From D towards DQG, one inequality at a time: H₂CSiCH₂, (4e, 4o)

The model geometry is D2d, with these bond lengths in Å: each Si–C 1.70; C1–H1, C1–H2, C2–H3, C2–H4 1.09. Angles: C1–Si–C2 180°, H1–C1–Si 121°. Dihedral: H1–C1–C2–H3 −90°. H is the Coulomb Hamiltonian of 4 electrons in the 4 natural orbitals of a ¹A₁ CASSCF/cc-pVDZ solution, with 13 inner orbitals (9 a₁, 2 b₁, 2 b₂) kept full. This finite model is defined by its integrals in double precision, and its lower bounds say nothing about the continuum.

Orbitals (C2v labels; main atomic weights):
1 (b₁): π(Si–C1); C1 2p 61%, Si 3p 37%
2 (b₂): π(Si–C2); C2 2p 61%, Si 3p 37%
3 (b₁): π*(Si–C1); Si 3p 57%, C1 2p 39%
4 (b₂): π*(Si–C2); Si 3p 57%, C2 2p 39%

The determinant Φ with occupations |2200⟩ lies at −366.8580 hartree. E is H's lowest singlet eigenvalue, in millihartree (mEh) from there, and −E will be called the correlation energy. Starting from the D lower bound, how much does each short violated inequality of type Q or G buy?

Energy bounds are rounded outwards (lower ones down, upper ones up). The gaps and percentages that follow come from the printed numbers.

⟨H⟩ is linear in the one- and two-electron density matrices (the moments), so its minimum under conditions that every state obeys is a lower bound, here certified in interval arithmetic. The minimizing moments are called the optimum. With annihilators a, occupations n = a†a and their total N, ⟨B†B⟩ ≥ 0 for any linear combination B of monomials aa (D), a†a† (Q) or a†a (G). The moments are spin-invariant, and obey the sum rules ⟨X(N − 4)⟩ = ⟨XS_z⟩ = 0 for X = 1 or a†a.

Full CI (12 ¹A₁ functions) gives a state Ψ with the leading weights |2200⟩ 0.9238, |0220⟩ 0.0369, |2002⟩ 0.0369, |0022⟩ 0.0015, |1111⟩ 0.0008 and occupations 1.922, 1.922, 0.078, 0.078. Ψ proves E ≤ −44.378 and is numerically exact, so a lower bound's gap to that is its own slack. D gives E ≥ −539.9, a gap of 1117% of the correlation energy, and DQG gives E ≥ −45.198 (1.8%, in 0.02 s). Each step below finds a few monomials that expose a violation in the last optimum, imposes the condition on all their combinations (a small block of its matrix), and minimizes again. Progress is given as a share of the way from D to DQG. Moments are uncertified, and those of the D optimum include the occupations 1.788, 1.788, 0.212, 0.212.

Step 1. The optimum violates Q on orbital 2 [π(Si–C2)]. For B = a†₂↑a†₂↓, B†B = (1−n₂↑)(1−n₂↓) = 1 − n₂↑ − n₂↓ + n₂↑n₂↓ has the mean 0.038 in Ψ, but −0.788 in that optimum. Then E ≥ −391.4, up by 148.5, and 30% of the way.

Step 2. The optimum violates Q on orbital 1 [π(Si–C1)]. For B = a†₁↑a†₁↓, B†B = (1−n₁↑)(1−n₁↓) = 1 − n₁↑ − n₁↓ + n₁↑n₁↓ has the mean 0.038 in Ψ, but −0.801 in that optimum. Then E ≥ −246.7, up by 144.7, and 59% of the way.

Step 3. The optimum violates Q on orbitals 1 [π(Si–C1)] and 3 [π*(Si–C1)]. Take B₁ = a†₁↑a†₃↓ and B₂ = a†₁↑a†₁↓.
rounded mean of | Ψ | after step 2
B₁†B₁ = (1−n₁↑)(1−n₃↓) = 1 − n₁↑ − n₃↓ + n₁↑n₃↓ | 0.000 | 0.002
B₂†B₂ = (1−n₁↑)(1−n₁↓) = 1 − n₁↑ − n₁↓ + n₁↑n₁↓ | 0.038 | 0.000
B₁†B₂ = −(1 − n₁↑)a†₁↓a₃↓ | 0.000 | 0.389
In the last column B₂ has a mean square of about zero, which by Cauchy–Schwarz leaves no room for such a cross term. For B = B₁ − B₂, ⟨B†B⟩ = 0.002 + 0.000 − 2×0.389 = −0.776, against 0.038 in Ψ. Then E ≥ −148.6, up by 98.1, and 79% of the way.

Step 4. The optimum violates Q on orbitals 1 [π(Si–C1)] and 2 [π(Si–C2)]. Take B₁ = a†₁↑a†₁↓ and B₂ = a†₂↑a†₂↓.
rounded mean of | Ψ | after step 3
B₁†B₁ = (1−n₁↑)(1−n₁↓) = 1 − n₁↑ − n₁↓ + n₁↑n₁↓ | 0.038 | 0.087
B₂†B₂ = (1−n₂↑)(1−n₂↓) = 1 − n₂↑ − n₂↓ + n₂↑n₂↓ | 0.038 | 0.000
B₁†B₂ = a₁↓a₁↑a†₂↑a†₂↓ = a†₂↑a†₂↓a₁↓a₁↑ | 0.001 | 0.682
In the last column B₂ has a mean square of about zero, which by Cauchy–Schwarz leaves no room for such a cross term. For B = B₁ − B₂, ⟨B†B⟩ = 0.087 + 0.000 − 2×0.682 = −1.277, against 0.074 in Ψ. Then E ≥ −148.2, up by 0.4, and 79% of the way.

Step 5. The optimum violates Q on orbitals 2 [π(Si–C2)] and 4 [π*(Si–C2)]. Take B₁ = a†₂↑a†₂↓ and B₂ = a†₂↑a†₄↓.
rounded mean of | Ψ | after step 4
B₁†B₁ = (1−n₂↑)(1−n₂↓) = 1 − n₂↑ − n₂↓ + n₂↑n₂↓ | 0.038 | 0.000
B₂†B₂ = (1−n₂↑)(1−n₄↓) = 1 − n₂↑ − n₄↓ + n₂↑n₄↓ | 0.000 | −0.070
B₁†B₂ = −(1 − n₂↑)a†₄↓a₂↓ | 0.000 | 0.235
The last column's −0.070 for B₂ is already impossible, and the cross term makes it worse. For B = B₁ − B₂, ⟨B†B⟩ = 0.000 − 0.070 − 2×0.235 = −0.540, against 0.038 in Ψ. Then E ≥ −98.7, up by 49.5, and 89% of the way.

Step 6. The optimum violates Q on orbitals 1 [π(Si–C1)] and 3 [π*(Si–C1)]. Take B₁ = a†₃↑a†₃↓ and B₂ = a†₁↑a†₁↓.
rounded mean of | Ψ | after step 5
B₁†B₁ = (1−n₃↑)(1−n₃↓) = 1 − n₃↑ − n₃↓ + n₃↑n₃↓ | 0.961 | 0.918
B₂†B₂ = (1−n₁↑)(1−n₁↓) = 1 − n₁↑ − n₁↓ + n₁↑n₁↓ | 0.038 | 0.014
B₁†B₂ = a₃↓a₃↑a†₁↑a†₁↓ = a†₁↑a†₁↓a₃↓a₃↑ | −0.192 | −0.328
For B = B₁ + 2B₂, the last column gives ⟨B†B⟩ = 0.918 + 4×0.014 − 4×0.328 = −0.338, against 0.345 in Ψ. Then E ≥ −92.5, up by 6.2, and 90% of the way.

Step 7. The optimum violates Q on orbitals 2 [π(Si–C2)] and 4 [π*(Si–C2)]. Take B₁ = a†₄↑a†₄↓ and B₂ = a†₂↑a†₂↓.
rounded mean of | Ψ | after step 6
B₁†B₁ = (1−n₄↑)(1−n₄↓) = 1 − n₄↑ − n₄↓ + n₄↑n₄↓ | 0.961 | 0.914
B₂†B₂ = (1−n₂↑)(1−n₂↓) = 1 − n₂↑ − n₂↓ + n₂↑n₂↓ | 0.038 | 0.000
B₁†B₂ = a₄↓a₄↑a†₂↑a†₂↓ = a†₂↑a†₂↓a₄↓a₄↑ | −0.192 | −0.346
For B = B₁ + 2B₂, the last column gives ⟨B†B⟩ = 0.914 + 4×0.000 − 4×0.346 = −0.470, against 0.345 in Ψ. Then E ≥ −86.3, up by 6.2, and 92% of the way.

Step 8. The optimum violates G on orbitals 1 [π(Si–C1)] and 3 [π*(Si–C1)]. Take B₁ = a†₃↓a₁↓ and B₂ = a†₁↑a₃↑.
rounded mean of | Ψ | after step 7
B₁†B₁ = n₁↓(1−n₃↓) = n₁↓ − n₁↓n₃↓ | 0.961 | 0.864
B₂†B₂ = (1−n₁↑)n₃↑ = n₃↑ − n₁↑n₃↑ | 0.039 | 0.042
B₁†B₂ = a†₁↓a₃↓a†₁↑a₃↑ = a†₁↑a†₁↓a₃↓a₃↑ | −0.192 | −0.294
In the last column the cross term's size exceeds the Cauchy–Schwarz limit √(0.864×0.042) = 0.190. For B = B₁ + 3B₂, ⟨B†B⟩ = 0.864 + 9×0.042 − 6×0.294 = −0.522, against 0.160 in Ψ. Then E ≥ −83.0, up by 3.3, and 92% of the way.

Step 9. The optimum violates G on orbitals 1 [π(Si–C1)] and 2 [π(Si–C2)]. Take B₁ = a†₁↑a₂↑ and B₂ = a†₂↓a₁↓.
rounded mean of | Ψ | after step 8
B₁†B₁ = (1−n₁↑)n₂↑ = n₂↑ − n₁↑n₂↑ | 0.037 | 0.033
B₂†B₂ = n₁↓(1−n₂↓) = n₁↓ − n₁↓n₂↓ | 0.037 | 0.033
B₁†B₂ = a†₂↑a₁↑a†₂↓a₁↓ = a†₂↑a†₂↓a₁↓a₁↑ | 0.001 | 0.087
In the last column the cross term's size exceeds the Cauchy–Schwarz limit √(0.033×0.033) = 0.033. For B = B₁ − B₂, ⟨B†B⟩ = 0.033 + 0.033 − 2×0.087 = −0.108, against 0.072 in Ψ. Then E ≥ −83.0, with no visible gain.

Step 10. The optimum violates Q on orbitals 1 [π(Si–C1)] and 3 [π*(Si–C1)]. Take B₁ = a†₃↑a†₃↓, B₂ = a†₁↑a†₁↓ and B₃ = a†₁↑a†₃↓.
rounded mean of | Ψ | after step 9
B₁†B₁ = (1−n₃↑)(1−n₃↓) = 1 − n₃↑ − n₃↓ + n₃↑n₃↓ | 0.961 | 0.895
B₂†B₂ = (1−n₁↑)(1−n₁↓) = 1 − n₁↑ − n₁↓ + n₁↑n₁↓ | 0.038 | 0.088
B₃†B₃ = (1−n₁↑)(1−n₃↓) = 1 − n₁↑ − n₃↓ + n₁↑n₃↓ | 0.000 | 0.015
B₁†B₂ = a₃↓a₃↑a†₁↑a†₁↓ = a†₁↑a†₁↓a₃↓a₃↑ | −0.192 | −0.281
B₁†B₃ = −(1 − n₃↓)a†₁↑a₃↑ | 0.000 | 0.174
B₂†B₃ = −(1 − n₁↑)a†₃↓a₁↓ | 0.000 | 0.036
For B = B₁ + 2B₂ − 2B₃, the last column gives ⟨B†B⟩ = 0.895 + 4×0.088 + 4×0.015 − 4×0.281 − 4×0.174 − 8×0.036 = −0.801, against 0.345 in Ψ. Then E ≥ −66.3, up by 16.7, and 96% of the way.

Some later steps, taken in the same way:
step | type | the block's lowest eigenvalue | E ≥ | of the way | gap over −E
15 | G | −0.041 | −49.4 | 99.2% | 11%
20 | G | −0.010 | −47.2 | 99.6% | 6.4%
30 | G | −0.0012 | −46.2 | 99.8% | 4.1%
36 | Q | −0.00012 | −46.1 | 99.8% | 3.9%

At step 10, withdrawing the block of step 1, 2, 3, 4, 5, 6, 7, 8, 9 or 10 would cost under 0.1, under 0.1, under 0.1, under 0.1, 43.8, under 0.1, 3.8, 3.1, under 0.1 or 16.7 mEh. After step 36 the search finds nothing more to add. After step 36, the whole matrices still have an eigenvalue of −0.0069 in Q and −0.034 in G.